Energy bounds for the spin-½ Heisenberg chain with bonds from the substitution A → AAB, B → AA

An infinite chain has spins Sₙ of length ½ (ħ = 1). A bond of type A adds 0.75 Sₙ·Sₙ₊₁ to H, and one of type B adds Sₙ·Sₙ₊₁. The letters are those of the infinite word that A → AAB, B → AA generates. Bound the ground-state energy per site, e.

Bounds are rounded outwards (lower ones down, upper ones up). Gaps come from the printed bounds.

The word begins AABAABAAAABAABAAAABAABAA. The letter counts transform by [[2, 2], [1, 0]], with leading eigenvalue 1 + √3, so A and B have frequencies −1 + √3 and 2 − √3. Counting longer words in the substituted ones gives theirs likewise. Share each term equally among the windows of three spins that hold it. H is the sum of the windows' operators, so e is at least the mean of their lowest levels.

bonds | frequency | operator | lowest level
AA | −3 + 2√3 | 0.375 S₁·S₂ + 0.375 S₂·S₃ | −0.375
AB | 2 − √3 | 0.375 S₁·S₂ + 0.5 S₂·S₃ | −(7 + 2√13)/32 ≈ −0.4441
BA | 2 − √3 | 0.5 S₁·S₂ + 0.375 S₂·S₃ | −(7 + 2√13)/32 ≈ −0.4441

So e ≥ −0.4121.

On five spins equal shares give −0.3970. Shares may depend on the word, if they still add up along the chain. These optimized and rounded ones do better:

bonds | frequency | operator | lowest level
AAAA | (−5 + 3√3)/2 | 0.1 S₁·S₂ + 0.3 S₂·S₃ + 0.25 S₃·S₄ + 0.1 S₄·S₅ | −0.3535
AAAB | (−5 + 3√3)/2 | 0.1 S₁·S₂ + 0.3 S₂·S₃ + 0.2 S₃·S₄ + 0.1 S₄·S₅ | −0.3355
AABA | 2 − √3 | 0.1 S₁·S₂ + 0.3 S₂·S₃ + 0.4 S₃·S₄ + 0.15 S₄·S₅ | −0.4476
ABAA | 2 − √3 | 0.15 S₁·S₂ + 0.4 S₂·S₃ + 0.3 S₃·S₄ + 0.1 S₄·S₅ | −0.4476
BAAA | (−5 + 3√3)/2 | 0.1 S₁·S₂ + 0.2 S₂·S₃ + 0.25 S₃·S₄ + 0.1 S₄·S₅ | −0.3061
BAAB | (9 − 5√3)/2 | 0.1 S₁·S₂ + 0.2 S₂·S₃ + 0.2 S₃·S₄ + 0.1 S₄·S₅ | −(2 + √13)/20 ≈ −0.2803

So e ≥ −0.3851.

From above, cut the chain into blocks in symmetrized ground states, so that cut bonds average to zero. For example, open blocks have ground energies −0.563 for A, −0.750 for B, −1.212 for AAA, −1.385 for AAB and −1.286 for ABA. Optimized cuts give e ≤ −0.306 for blocks of up to 2 spins, −0.335 for 4, −0.343 for 6, −0.349 for 8, −0.350 for 10, −0.353 for 12 and −0.355 for 14. With up to six, the main blocks are BAABA (29% of the spins), ABAAA (29%) and ABAAB (22%). After 7 substitutions A and B become blocks of 1224 and 896 spins that tile the chain with the frequencies of A and B. On them, matrix-product states of bond dimension 16 have energies of at most −445.64 and −326.22, so the mean energy over the mean length gives e ≤ −0.364.

In the optimized lower bounds below, each window may pass to the next any operator on their common spins, which can beat the shares printed above. A gap is the distance to −0.364, as a fraction of |e| ≈ 0.364.

spins | words | equal shares | gap | optimized | gap | time
3 | 3 | −0.4121 | 13% | −0.4121 | 13% | 0.1 s
4 | 4 | −0.442 | 21% | −0.411 | 13% | 0.2 s
5 | 6 | −0.3970 | 9.1% | −0.384 | 5.5% | 0.4 s
6 | 7 | −0.410 | 13% | −0.383 | 5.2% | 0.7 s
7 | 8 | −0.389 | 6.9% | −0.375 | 3.0% | 1 s
8 | 9 | −0.396 | 8.8% | −0.375 | 3.0% | 4 s

Hence −0.375 ≤ e ≤ −0.364. The lower bound comes from the optimized windows of seven spins in this table, by a separate certificate that is not printed.